Which solvable potential comes closest to the Cornell potential for bottomonium?

In the continuum in three dimensions, H = −0.2∇² + V(r), in GeV and GeV⁻¹, for two quarks of mass 5, with V(r) = −0.4/r + 0.15r. With n radial nodes, bound the levels (n = 1, ℓ = 2), (n = 0, ℓ = 4), (n = 0, ℓ = 6) and (n = 2, ℓ = 3) by pointwise comparison with solvable potentials. Errors, in brackets, are relative to the kinetic energy.

Bounds are rounded outwards (lower ones down, upper ones up). Errors and the gap come from the printed numbers.

Let U be V plus the centrifugal term. If U − W ≥ c everywhere, min–max puts each level above c plus W's level, and U − W ≤ c puts it below. Each c is proved in interval arithmetic, for rounded parameters. Only some of the forms tried are listed. On each side the last is the best, leaving aside any that barely improves on a simpler one. Errors are measured from the middle of the node count's interval.

For n = 1, ℓ = 2, U = −0.4/r + 0.15r + 1.2/r², and a validated node count gives 0.80431 < E < 0.80432, with a kinetic energy near 0.355.
- The Coulomb form, W = 0.2[s(s − 1)/r² − b/r], has the level 0.2[−b²/(2n + 2s)²]. With s = 3 and b = 9.96: W = 1.2/r² − 1.992/r and U − W ≥ 0.9773, tightest at r ≈ 3.3. Adding 0.2[−(9.96/8)²] ≈ −0.3100 gives E ≥ 0.667 (39%).
- The Pöschl–Teller form, W = 0.2[α²s(s − 1)/sinh²(αr) − α²b(b + 1) sech²(αr)], has the level 0.2[−α²(b − s − 2n)²] if b > s + 2n. With α = 0.18, s = 2.58 and b = 13.4: W = 0.026415072/sinh²(0.18r) − 1.2503808 sech²(0.18r) and U − W ≥ 1.30106, tightest at r ≈ 1.6 and 4.9. Adding 0.2[−(0.18·8.82)²] ≈ −0.50409 gives E ≥ 0.7969 (2.1%).
- From below, the search found no gain from moving s away from 3 in the Coulomb form.
- The oscillator form, W = 0.2[s(s − 1)/r² + b²r²], has the level 0.2[b(4n + 2s + 1)]. With s = 3 and b = 0.326: W = 1.2/r² + 0.0212552r² and U − W ≤ 0.1602, tightest at r ≈ 4.1. Adding 0.2[0.326·11] ≈ 0.7172 gives E ≤ 0.878 (21%).
- The trigonometric Rosen–Morse form, W = 0.2[s(s − 1)α²/sin²(αr) − bα cot(αr)], has the level 0.2[−b²/(2n + 2s)² + α²(n + s)²] inside a wall at π/α. With α = 0.3, s = 3.77 and b = 8.57: W = 0.1879722/sin²(0.3r) − 0.5142 cot(0.3r) and U − W ≤ 0.56555, tightest at r ≈ 1.7 and 5.0. Adding 0.2[1.431² − (8.57/9.54)²] ≈ 0.24816 gives E ≤ 0.8138 (2.7%).
- From above, the search found no gain from moving s away from 3 in the oscillator form.
The gap is 4.8%. This is how far the two best curves lie from U:
r | 1.2 | 1.9 | 4.2 | 5.3 | 6.4
probability inside r | 2% | 16% | 49% | 85% | 98%
Pöschl–Teller, below | 0.0153 | 0.0034 | 0.0037 | 0.0023 | 0.0256
trigonometric Rosen–Morse, above | 0.0342 | 0.0019 | 0.0050 | 0.0012 | 0.0389

For n = 0, ℓ = 4, U = −0.4/r + 0.15r + 4/r², and a validated node count gives 0.85423 < E < 0.85424, with a kinetic energy near 0.355.
- Coulomb, with s = 5 and b = 13: W = 4/r² − 2.6/r and U − W ≥ 1.1489, tightest at r ≈ 3.8. Adding 0.2[−(13/10)²] ≈ −0.3380 gives E ≥ 0.810 (12%).
- Pöschl–Teller, with α = 0.14, s = 4.52 and b = 18.5: W = 0.062368768/sinh²(0.14r) − 1.41414 sech²(0.14r) and U − W ≥ 1.61889, tightest at r ≈ 2.9. Adding 0.2[−(0.14·13.98)²] ≈ −0.76613 gives E ≥ 0.8527 (0.43%).
- Oscillator, with s = 5 and b = 0.324: W = 4/r² + 0.0209952r² and U − W ≤ 0.1646, tightest at r ≈ 4.1. Adding 0.2[0.324·11] ≈ 0.7128 gives E ≤ 0.878 (6.7%).
- Trigonometric Rosen–Morse, with α = 0.24, s = 6.17 and b = 13.6: W = 0.367475328/sin²(0.24r) − 0.6528 cot(0.24r) and U − W ≤ 0.66081, tightest at r ≈ 5.1. Adding 0.2[1.4808² − (13.6/12.34)²] ≈ 0.19563 gives E ≤ 0.8565 (0.64%).

For n = 0, ℓ = 6, U = −0.4/r + 0.15r + 8.4/r², and a validated node count gives 1.100651 < E < 1.100652, with a kinetic energy near 0.422.
- Coulomb, with s = 7 and b = 20.2: W = 8.4/r² − 4.04/r and U − W ≥ 1.4778, tightest at r ≈ 4.9. Adding 0.2[−(20.2/14)²] ≈ −0.4164 gives E ≥ 1.061 (9.4%).
- Pöschl–Teller, with α = 0.11, s = 6.44 and b = 26.3: W = 0.084781312/sinh²(0.11r) − 1.7375358 sech²(0.11r) and U − W ≥ 2.054291, tightest at r ≈ 5.8. Adding 0.2[−(0.11·19.86)²] ≈ −0.954495 gives E ≥ 1.09979 (0.20%).
- Oscillator, with s = 7 and b = 0.281: W = 8.4/r² + 0.0157922r² and U − W ≤ 0.2761, tightest at r ≈ 5.2. Adding 0.2[0.281·15] ≈ 0.8430 gives E ≤ 1.120 (4.6%).
- Trigonometric Rosen–Morse, with α = 0.2, s = 8.45 and b = 18.9: W = 0.50362/sin²(0.2r) − 0.756 cot(0.2r) and U − W ≤ 0.78088, tightest at r ≈ 3.7 and 5.9. Adding 0.2[1.69² − (18.9/16.9)²] ≈ 0.32108 gives E ≤ 1.1020 (0.32%).

For n = 2, ℓ = 3, U = −0.4/r + 0.15r + 2.4/r², and a validated node count gives 1.14420 < E < 1.14421, with a kinetic energy near 0.446.
- Coulomb, with s = 4 and b = 16.3: W = 2.4/r² − 3.26/r and U − W ≥ 1.3099, tightest at r ≈ 4.4. Adding 0.2[−(16.3/12)²] ≈ −0.3690 gives E ≥ 0.940 (46%).
- Pöschl–Teller, with α = 0.13, s = 3.54 and b = 21.6: W = 0.030391608/sinh²(0.13r) − 1.6499808 sech²(0.13r) and U − W ≥ 1.80365, tightest at r ≈ 2.0 and 6.6. Adding 0.2[−(0.13·14.06)²] ≈ −0.66817 gives E ≥ 1.1354 (2.0%).
- Oscillator, with s = 4 and b = 0.269: W = 2.4/r² + 0.0144722r² and U − W ≤ 0.3148, tightest at r ≈ 5.6. Adding 0.2[0.269·17] ≈ 0.9146 gives E ≤ 1.230 (19%).
- Trigonometric Rosen–Morse, with α = 0.23, s = 5.24 and b = 13.7: W = 0.235062208/sin²(0.23r) − 0.6302 cot(0.23r) and U − W ≤ 0.7824, tightest at r ≈ 2.2 and 6.8. Adding 0.2[1.6652² − (13.7/14.48)²] ≈ 0.3755 gives E ≤ 1.158 (3.1%).

By these comparisons, the step from (n = 1, ℓ = 2) up to (n = 0, ℓ = 4) is between 0.038 and 0.060, which proves their order.